Ising model on the edge-decorated honeycomb lattice, with J₁, J₂ and h

The infinite edge-decorated honeycomb lattice has sites (2,0), (0,2) of type A and (3,0), (1,1), (0,3) of type B, repeated with periods (2,2) and (−2,4), with metric R² = x² + xy + y². Each site has a spin σ = ±1, and H = Σ J σᵢσⱼ − Σ h σᵢ, counting each pair once, with couplings labelled by symmetry class.

class | R² | example | pairs per site
1 | 1 | (2,0) to (1,1), A–B | 6/5
2 | 3 | (3,0) to (1,1), B–B | 6/5

Bound the ground-state energy per site, E₀, for (J₁, J₂, h) = (5, 3, 1), (2, 1, 5) and (−3, 1, 1).

With spatial averages M = ⟨σ⟩ and C = ⟨σᵢσⱼ⟩, the energy per site is E = (6/5)J₁C₁ + (6/5)J₂C₂ − (2/5)hM_A − (3/5)hM_B. An inequality that holds in every state of a small cluster can be averaged over all the cluster's symmetry images. That makes it a linear constraint on these moments in any configuration, periodic or not. Below, a, b, c, … are the values on a cluster's sites, in order, and brackets give the classes of their pairs. Each step adds a constraint that the last optimum violates, and minimizes E again. The steps were picked from a wider search, with the final certificate known.

For (5, 3, 1), E = −(2/5)M_A − (3/5)M_B + 6C₁ + (18/5)C₂. Term by term, E ≥ −53/5 at the moments (M_A, M_B, C₁, C₂) = (1, 1, −1, −1).
On the pair a (2,0), b (1,1) [types AB; in class 1], L₁ = ⟨(1−a)(1−b)⟩ = 1 − M_A − M_B + C₁ ≥ 0. It was −2 at the last optimum; now linear programming gives E ≥ −49/5 at (−1, 1, −1, −1).
On (3,0), (1,1) [types BB; in class 2], L₂ = ⟨(1−a)(1−b)⟩ = 1 − 2M_B + C₂ ≥ 0. It was −2; now E ≥ −48/5 at (0, 0, −1, −1).
On the triangle a (2,0), b (3,0), c (1,1) [types ABB; ab, ac in class 1; bc in 2], ⟨(a+b+c)²⟩ = 3 + 4C₁ + 2C₂ ≥ 1, as the sum is odd, so L₃ = 1 + 2C₁ + C₂ ≥ 0. It was −2; now E ≥ −4 at (1, 0, 0, −1).
On (2,−1), (3,0), (1,1) [types BBB; all pairs in class 2], (a+b+c)² ≥ 1 gives L₄ = 1 + 3C₂ ≥ 0. It was −2; now E ≥ −53/15 at (1/3, 1/3, −1/3, −1/3).
On the centred triangle a (2,−1), b (2,0), c (3,0), d (1,1) [types BABB; ab, bc, bd in 1; ac, ad, cd in 2], ⟨(a+b+c+d−1)²⟩ = 5 − 2M_A − 6M_B + 6C₁ + 6C₂ ≥ 1, so L₅ = 2 − M_A − 3M_B + 3C₁ + 3C₂ ≥ 0. It was −4/3; now E ≥ −17/5 at (1, −1/3, −1/3, −1/3).
The certificate is E + 17/5 = (27/10)L₃ + (1/10)L₄ + (1/5)L₅ + (1/5)(1 − M_A), in which no term is negative. From above, a search of periodic cells suggests σ = −1 only where x + y ≡ 1 mod 2 (5-site cell). Per cell 4 of 6 and 4 of 6 pairs are antiparallel, which matches the optimum, so E₀ = −17/5.
Relative to the ordering energy (a uniformly random configuration’s energy minus this one’s), 17/5, the gap went 212%, 188%, 182%, 18%, 3.9%, 0, and dropping one constraint reopens it to 106% (L₃), 5.9% (L₄) or 3.9% (L₅). For general couplings the multipliers are (6J₁ − 3h)/10 on L₃, (4J₂ − 2J₁ − h)/10 on L₄, h/5 on L₅ and h/5 on (1 − M_A). Varying h alone, the proof holds for 0 ≤ h ≤ 2.

For (2, 1, 5), E = −2M_A − 3M_B + (12/5)C₁ + (6/5)C₂. With L₁ to L₅, E ≥ −13/5 at (1, 1/3, 1/3, −1/3).
The certificate is E + 13/5 = (3/2)L₁ + (3/10)L₂ + (3/10)L₅ + (1/5)(1 − M_A). Take σ = −1 only where x − y ≡ 0 mod 6 (5-site cell). Per cell 2 of 6 and 4 of 6 pairs are antiparallel, which matches the optimum, so E₀ = −13/5.
Relative to the ordering energy, 13/5, dropping one constraint reopens the gap to 77% (L₁), 15% (L₂) or 10% (L₅). For general couplings the multipliers are (6J₁ − 12J₂ + 3h)/10 on L₁, (3h − 6J₁)/10 on L₂, (2J₁ + 4J₂ − h)/10 on L₅ and (4J₂ + h − 4J₁)/5 on (1 − M_A). Varying h alone, the proof holds for 4 ≤ h ≤ 8. Below 4 the structure is beaten by σ = −1 on type A and σ = +1 on type B, with moments (−1, 1, −1, 1). Above 8 it is beaten by σ = +1 everywhere, with moments (1, 1, 1, 1).

For (−3, 1, 1), E = −(2/5)M_A − (3/5)M_B − (18/5)C₁ + (6/5)C₂. With L₁ to L₅, E ≥ −23/5 at (1, 1/3, 1, −1/3).
On the sites of L₁, L₆ = ⟨(1−a)(1+b)⟩ = 1 − M_A + M_B − C₁ ≥ 0. It was −2/3; now E ≥ −13/3 at (1/3, 1/3, 1, −1/3).
On the sites of L₃, (b+c−a)² ≥ 1 gives L₇ = 1 − 2C₁ + C₂ ≥ 0. It was −4/3; now E ≥ −17/5 at (1, 1, 1, 1).
The certificate is E + 17/5 = (3/10)L₂ + (9/10)L₇ + (2/5)(1 − M_A) + (9/5)(1 − C₁). Take σ = +1 everywhere. Per cell 0 of 6 and 0 of 6 pairs are antiparallel, which matches the optimum, so E₀ = −17/5.
Relative to the ordering energy, 17/5, the gap went 35%, 27%, 0, and dropping one constraint reopens it to 27% (L₇). Dropping just L₂ costs nothing. As C₂ = 1 + L₇ − 2(1 − C₁), and C₂ ≤ 1 always, any configuration within ε of E₀ has 1 − (10/9)ε ≤ C₂ ≤ 1.

The searches whose results were kept took 0.4 s.